Three lower bounds compared for a linear-plus-quartic potential on the line

(a) A particle on the line has H = −d²/dx² + V with V = x⁴ + |x|/2 (ħ²/2m = 1). E₀ is its lowest energy among odd states. Bound E₀ by a solvable potential, by a factorization and by Temple's inequality.
(b) As in (a), with V = x⁴ + 2|x|.

Bounds are rounded outwards (lower ones down, upper ones up), and energy variances are rounded up. Gaps, percentages and ratios of misses come from the rounded numbers as printed.

(a) Writing ψ = xf(|x|) makes f a radial function in 3 dimensions, with ∇²f = f″ + 2f′/x and weight x². Below, x stands for |x|.

The harmonic potential V₀ = 9x²/4 has levels eₙ = (3/2)(4n + 3). Since
  V − V₀ + 3/4 = x⁴ − 9x²/4 + x/2 + 3/4 = (x − 1)²(x² + 2x + 3/4) ≥ 0
min–max gives E₀ ≥ 9/2 − 3/4 = 15/4.

For real W(x), integrating ‖f′ + Wf‖² by parts gives H = A†A + U, with A = d/dx + W and U = V + div W − W², where div W = W′ + 2W/x (it is enough to treat f that vanish near x = 0). As A†A ≥ 0, E₀ ≥ inf U, and a number lies under U if the difference can be written with no negative term. With W = kx² + bx + a, U = (1 − k²)x⁴ − 2bkx³ − (2ak + b²)x² + (−2ab + 4k + 1/2)x + 3b − a² + 2a/x, and inf U is largest near a = 0.173, b = 0.813 and k = 0.644. For W = 2x²/3 + 23x/30 + 1/5,
  div W = 8x/3 + 23/10 + 2/(5x) and W² = 4x⁴/9 + 46x³/45 + 769x²/900 + 23x/75 + 1/25
  U = 5x⁴/9 − 46x³/45 − 769x²/900 + 143x/50 + 113/50 + 2/(5x)
  x(U − 417/100) = 5x⁵/9 − 46x⁴/45 − 769x³/900 + 143x²/50 − 191x/100 + 2/5 = (x − 5/4)²[(5/9)x(x − 1/2)² + (25921/28125)(x − 95/184)² + 743/72000] + 11x⁴/18750 + 11x³/2000 ≥ 0
so E₀ ≥ 417/100 = 4.17.

Let E₁ be the next level in this sector. The harmonic potential V₀ = 4x² has levels eₙ = 2(4n + 3). Since
  V − V₀ + 7/2 = x⁴ − 4x² + x/2 + 7/2 = (x − 7/5)²(x² + 14x/5 + 25/14) + 33x²/350 + 3x/250 ≥ 0
min–max gives E₁ ≥ 14 − 7/2 = 21/2. If E₁ ≥ ρ, then (H − E₀)(H − ρ) ≥ 0, so a state of mean energy η < ρ and variance σ² gives Temple's bounds η − σ²/(ρ − η) ≤ E₀ ≤ η.

For f = (1 + 3x)φ with φ = e^(−3x), (H − 5)f = (3x⁵ + x⁴ + 3x²/2 − 83x/2 + 22)φ. Averaging over the normalized φ², ⟨xⁿ⁺¹⟩/⟨xⁿ⟩ = (n + 3)/6, so ⟨x⟩ = 1/2, ⟨x²⟩ = 1/3, ⟨x³⟩ = 5/18, ⟨x⁴⟩ = 5/18, ⟨x⁵⟩ = 35/108, ⟨x⁶⟩ = 35/81, ⟨x⁷⟩ = 35/54, ⟨x⁸⟩ = 175/162, ⟨x⁹⟩ = 1925/972 and ⟨x¹⁰⟩ = 1925/486. Then
  ‖f‖² = ⟨9x² + 6x + 1⟩ = 3 + 3 + 1 = 7
  (f, (H − 5)f) = ⟨9x⁶ + 6x⁵ + x⁴ + 9x³/2 − 123x² + 49x/2 + 22⟩ = 35/9 + 35/18 + 5/18 + 5/4 − 41 + 49/4 + 22 = 11/18
  ‖(H − 5)f‖² = ⟨9x¹⁰ + 6x⁹ + x⁸ + 9x⁷ − 246x⁶ + 49x⁵ + 185x⁴/4 − 249x³/2 + 7153x²/4 − 1826x + 484⟩ = 1925/54 + 1925/162 + 175/162 + 35/6 − 2870/27 + 1715/108 + 925/72 − 415/12 + 7153/12 − 913 + 484 = 875/8
so η = 5 + (11/18)/7 = 641/126 and σ² = (875/8)/7 − (11/126)² < 15.7. Thus E₀ ≥ 641/126 − 15.7/(21/2 − 641/126) > 2.18.

So 4.17 ≤ E₀ ≤ 5.09, a gap of 22% of the height above the bottom of the well. Numerically (uncertified) E₀ ≈ 4.237. On the same scale the lower bounds 3.75, 4.17 and 2.18 miss it by 11%, 1.6% and 49%, and the upper by 20%. Here the factorization comes 0.487/0.067 ≈ 7.3 times closer than the solvable potential.

(b) The harmonic potential V₀ = 1849x²/625 has levels eₙ = (43/25)(4n + 3). Since
  V − V₀ = x⁴ − 1849x²/625 + 2x = x(x − 1)²(x + 2) + 26x²/625 ≥ 0
min–max gives E₀ ≥ 129/25.

With W = kx² + bx + a, U = (1 − k²)x⁴ − 2bkx³ − (2ak + b²)x² + (−2ab + 4k + 2)x + 3b − a² + 2a/x, and inf U is largest near a = 0.189, b = 1.13 and k = 0.504. For W = x²/2 + 23x/20 + 7/40,
  div W = 2x + 69/20 + 7/(20x) and W² = x⁴/4 + 23x³/20 + 599x²/400 + 161x/400 + 49/1600
  U = 3x⁴/4 − 23x³/20 − 599x²/400 + 1439x/400 + 5471/1600 + 7/(20x)
  x(U − 543/100) = 3x⁵/4 − 23x⁴/20 − 599x³/400 + 1439x²/400 − 3217x/1600 + 7/20 = (x − 5/12)²[(3/4)x(x − 5/4)² + (27/20)(x − 6/5)² + 7x/2400 + 577/72000] + (1/64)(x − 5/6)² + 49x/76800 + 107/414720 ≥ 0
so E₀ ≥ 543/100 = 5.43.

The harmonic potential V₀ = 4x² has levels eₙ = 2(4n + 3). Since
  V − V₀ + 11/8 = x⁴ − 4x² + 2x + 11/8 = (x − 5/4)²(x² + 5x/2 + 151/272) + (9/68)(x − 47/24)² ≥ 0
min–max gives E₁ ≥ 14 − 11/8 = 101/8.

For f = (1 + 3x)φ with φ = e^(−3x), (H − 6)f = (3x⁵ + x⁴ + 6x² − 43x + 21)φ. Averaging over the normalized φ², ⟨xⁿ⁺¹⟩/⟨xⁿ⟩ = (n + 3)/6, so ⟨x⟩ = 1/2, ⟨x²⟩ = 1/3, ⟨x³⟩ = 5/18, ⟨x⁴⟩ = 5/18, ⟨x⁵⟩ = 35/108, ⟨x⁶⟩ = 35/81, ⟨x⁷⟩ = 35/54, ⟨x⁸⟩ = 175/162, ⟨x⁹⟩ = 1925/972 and ⟨x¹⁰⟩ = 1925/486. Then
  ‖f‖² = ⟨9x² + 6x + 1⟩ = 3 + 3 + 1 = 7
  (f, (H − 6)f) = ⟨9x⁶ + 6x⁵ + x⁴ + 18x³ − 123x² + 20x + 21⟩ = 35/9 + 35/18 + 5/18 + 5 − 41 + 10 + 21 = 10/9
  ‖(H − 6)f‖² = ⟨9x¹⁰ + 6x⁹ + x⁸ + 36x⁷ − 246x⁶ + 40x⁵ + 78x⁴ − 516x³ + 2101x² − 1806x + 441⟩ = 1925/54 + 1925/162 + 175/162 + 70/3 − 2870/27 + 350/27 + 65/3 − 430/3 + 2101/3 − 903 + 441 = 1715/18
so η = 6 + (10/9)/7 = 388/63 and σ² = (1715/18)/7 − (10/63)² < 13.6. Thus E₀ ≥ 388/63 − 13.6/(101/8 − 388/63) > 4.05.

So 5.43 ≤ E₀ ≤ 6.16, a gap of 13% of the height above the bottom of the well. Numerically (uncertified) E₀ ≈ 5.507. On the same scale the lower bounds 5.16, 5.43 and 4.05 miss it by 6.3%, 1.4% and 26%, and the upper by 12%. Here the factorization comes 0.347/0.077 ≈ 4.5 times closer than the solvable potential.